Testing second-order perturbation theory for a quadratic-plus-sextic potential on the line

(a) A particle on the line has H = −d²/dx² + V with V = x⁶/40 + x² (ħ²/2m = 1). E₀ is its lowest energy. Let C be the energy through second order in P = x⁶/40. First order is too high and the second-order term is negative, which suggests E₀ ≥ C. Prove or refute this.
(b) As in (a), with V = x⁶/4 + x² and P = x⁶/4.

Bounds are rounded outwards (lower ones down, upper ones up), energy variances are rounded up, and in the proof C is rounded towards E₀. Gaps and percentages come from the rounded numbers as printed.

(a) The ground state has no node, so work among even states. By symmetry all formulas are written for x > 0.

Without P the state is φ = e^(−x²/2), at energy 1. Averaging over the normalized φ², ⟨xⁿ⁺²⟩/⟨xⁿ⟩ = (n + 1)/2, so ⟨x²⟩ = 1/2, ⟨x⁴⟩ = 3/4, ⟨x⁶⟩ = 15/8, ⟨x⁸⟩ = 105/16, ⟨x¹⁰⟩ = 945/32 and ⟨x¹²⟩ = 10395/64. Then the first order is ⟨x⁶/40⟩ = 3/64. The correction gφ solves −g″ + 2xg′ = 3/64 − x⁶/40, and matching powers gives g = −x⁶/480 − x⁴/128 − 3x²/128. The second order is
  ⟨g(P − 3/64)⟩ = ⟨−x¹²/19200 − x¹⁰/5120 − 3x⁸/5120 + x⁶/10240 + 3x⁴/8192 + 9x²/8192⟩ = −693/81920 − 189/32768 − 63/16384 + 3/16384 + 9/32768 + 9/16384 = −699/40960
so C = 1 + 3/64 − 699/40960 = 42181/40960 < 1.02981.

Let E₁ be the next level in this sector. The harmonic potential V₀ = 25x²/16 has levels eₙ = (5/4)(4n + 1). Since
  V − V₀ + 9/8 = x⁶/40 − 9x²/16 + 9/8 = (x² − 3)²(x²/40 + 39/320) + (9/320)(x² − 1)² ≥ 0
min–max gives E₁ ≥ 25/4 − 9/8 = 41/8. If E₁ ≥ ρ, then (H − E₀)(H − ρ) ≥ 0, so a state of mean energy η < ρ and variance σ² gives Temple's bounds η − σ²/(ρ − η) ≤ E₀ ≤ η.

For ψ = (1 + x²/4)φ with φ = e^(−3x²/4), (H − 1)ψ = (x⁸/160 + x⁶/40 − 5x⁴/16 + 3x²/8)φ. Averaging over the normalized φ², ⟨xⁿ⁺²⟩/⟨xⁿ⟩ = (n + 1)/3, so ⟨x²⟩ = 1/3, ⟨x⁴⟩ = 1/3, ⟨x⁶⟩ = 5/9, ⟨x⁸⟩ = 35/27, ⟨x¹⁰⟩ = 35/9, ⟨x¹²⟩ = 385/27, ⟨x¹⁴⟩ = 5005/81 and ⟨x¹⁶⟩ = 25025/81. Then
  ‖ψ‖² = ⟨x⁴/16 + x²/2 + 1⟩ = 1/48 + 1/6 + 1 = 19/16
  (ψ, (H − 1)ψ) = ⟨x¹⁰/640 + x⁸/80 − 17x⁶/320 − 7x⁴/32 + 3x²/8⟩ = 7/1152 + 7/432 − 17/576 − 7/96 + 1/8 = 155/3456
  ‖(H − 1)ψ‖² = ⟨x¹⁶/25600 + x¹⁴/3200 − 21x¹²/6400 − 7x¹⁰/640 + 149x⁸/1280 − 15x⁶/64 + 9x⁴/64⟩ = 1001/82944 + 1001/51840 − 539/11520 − 49/1152 + 1043/6912 − 25/192 + 3/64 = 3989/414720
so η = 1 + (155/3456)/(19/16) = 4259/4104 and σ² = (3989/414720)/(19/16) − (155/4104)² < 0.00668. Thus E₀ ≥ 4259/4104 − 0.00668/(41/8 − 4259/4104) > 1.03613. That exceeds C, so the claim is true here.

So 1.03613 ≤ E₀ ≤ 1.03777, a gap of 0.16% of the zero-point energy. Numerically (uncertified) E₀ ≈ 1.037319. On the same scale the lower bound misses it by 0.11%, and the upper by 0.043%. C ≈ 1.029810 lies below the numerical E₀ by 0.72% of that scale.

(b) Without P the state is φ = e^(−x²/2), at energy 1. Averaging over the normalized φ², ⟨xⁿ⁺²⟩/⟨xⁿ⟩ = (n + 1)/2, so ⟨x²⟩ = 1/2, ⟨x⁴⟩ = 3/4, ⟨x⁶⟩ = 15/8, ⟨x⁸⟩ = 105/16, ⟨x¹⁰⟩ = 945/32 and ⟨x¹²⟩ = 10395/64. Then the first order is ⟨x⁶/4⟩ = 15/32. The correction gφ solves −g″ + 2xg′ = 15/32 − x⁶/4, and matching powers gives g = −x⁶/48 − 5x⁴/64 − 15x²/64. The second order is
  ⟨g(P − 15/32)⟩ = ⟨−x¹²/192 − 5x¹⁰/256 − 15x⁸/256 + 5x⁶/512 + 75x⁴/2048 + 225x²/2048⟩ = −3465/4096 − 4725/8192 − 1575/4096 + 75/4096 + 225/8192 + 225/4096 = −3495/2048
so C = 1 + 15/32 − 3495/2048 = −487/2048 < −0.2377.

For real W(x), integrating ‖ψ′ + Wψ‖² by parts gives H = A†A + U, with A = d/dx + W and U = V + W′ − W² (W(0) = 0 leaves no boundary term). As A†A ≥ 0, E₀ ≥ inf U, and a number lies under U if the difference can be written with no negative term. With W = ax, U = x⁶/4 + (1 − a²)x² + a, and inf U is largest near a = 1.08. For W = x,
  W′ = 1 and W² = x²
  U = x⁶/4 + 1
  U − 1 = x⁶/4 ≥ 0
so E₀ ≥ 1. That exceeds C, so the claim is true here.

Upper bound. The mean energy of any trial state is at least E₀. The state ψ = e^(−ax²/2) has ⟨xⁿ⁺²⟩/⟨xⁿ⟩ = (n + 1)/(2a), and kinetic energy a/2. So ⟨H⟩ = a/2 + 15/(32a³) + 1/(2a), which has a minimum near a = 1.50, and a = 3/2 gives E₀ ≤ 3/4 + 5/36 + 1/3 = 11/9 < 1.2223.

A more flexible state does better. Take ψ = (1 + 9x²/16)φ with φ = e^(−9x²/8), so that ψ′/φ = −81x³/64 − 9x/8. Averaging over the normalized φ², ⟨xⁿ⁺²⟩/⟨xⁿ⟩ = 2(n + 1)/9, so ⟨x²⟩ = 2/9, ⟨x⁴⟩ = 4/27, ⟨x⁶⟩ = 40/243, ⟨x⁸⟩ = 560/2187 and ⟨x¹⁰⟩ = 1120/2187. Then
  norm = ⟨81x⁴/256 + 9x²/8 + 1⟩ = 3/64 + 1/4 + 1 = 83/64
  kinetic = ⟨6561x⁶/4096 + 729x⁴/256 + 81x²/64⟩ = 135/512 + 27/64 + 9/32 = 495/512
  potential = ⟨81x¹⁰/1024 + 9x⁸/32 + 145x⁶/256 + 9x⁴/8 + x²⟩ = 35/864 + 35/486 + 725/7776 + 1/6 + 2/9 = 289/486
and E₀ ≤ (495/512 + 289/486)/(83/64) < 1.2041.

So 1.0000 ≤ E₀ ≤ 1.2041, a gap of 17% of the zero-point energy. Numerically (uncertified) E₀ ≈ 1.20011. On the same scale the lower bound misses it by 17%, and the upper bounds 1.2223 and 1.2041 by 1.8% and 0.33%. C ≈ −0.23779 lies below the numerical E₀ by 120% of that scale.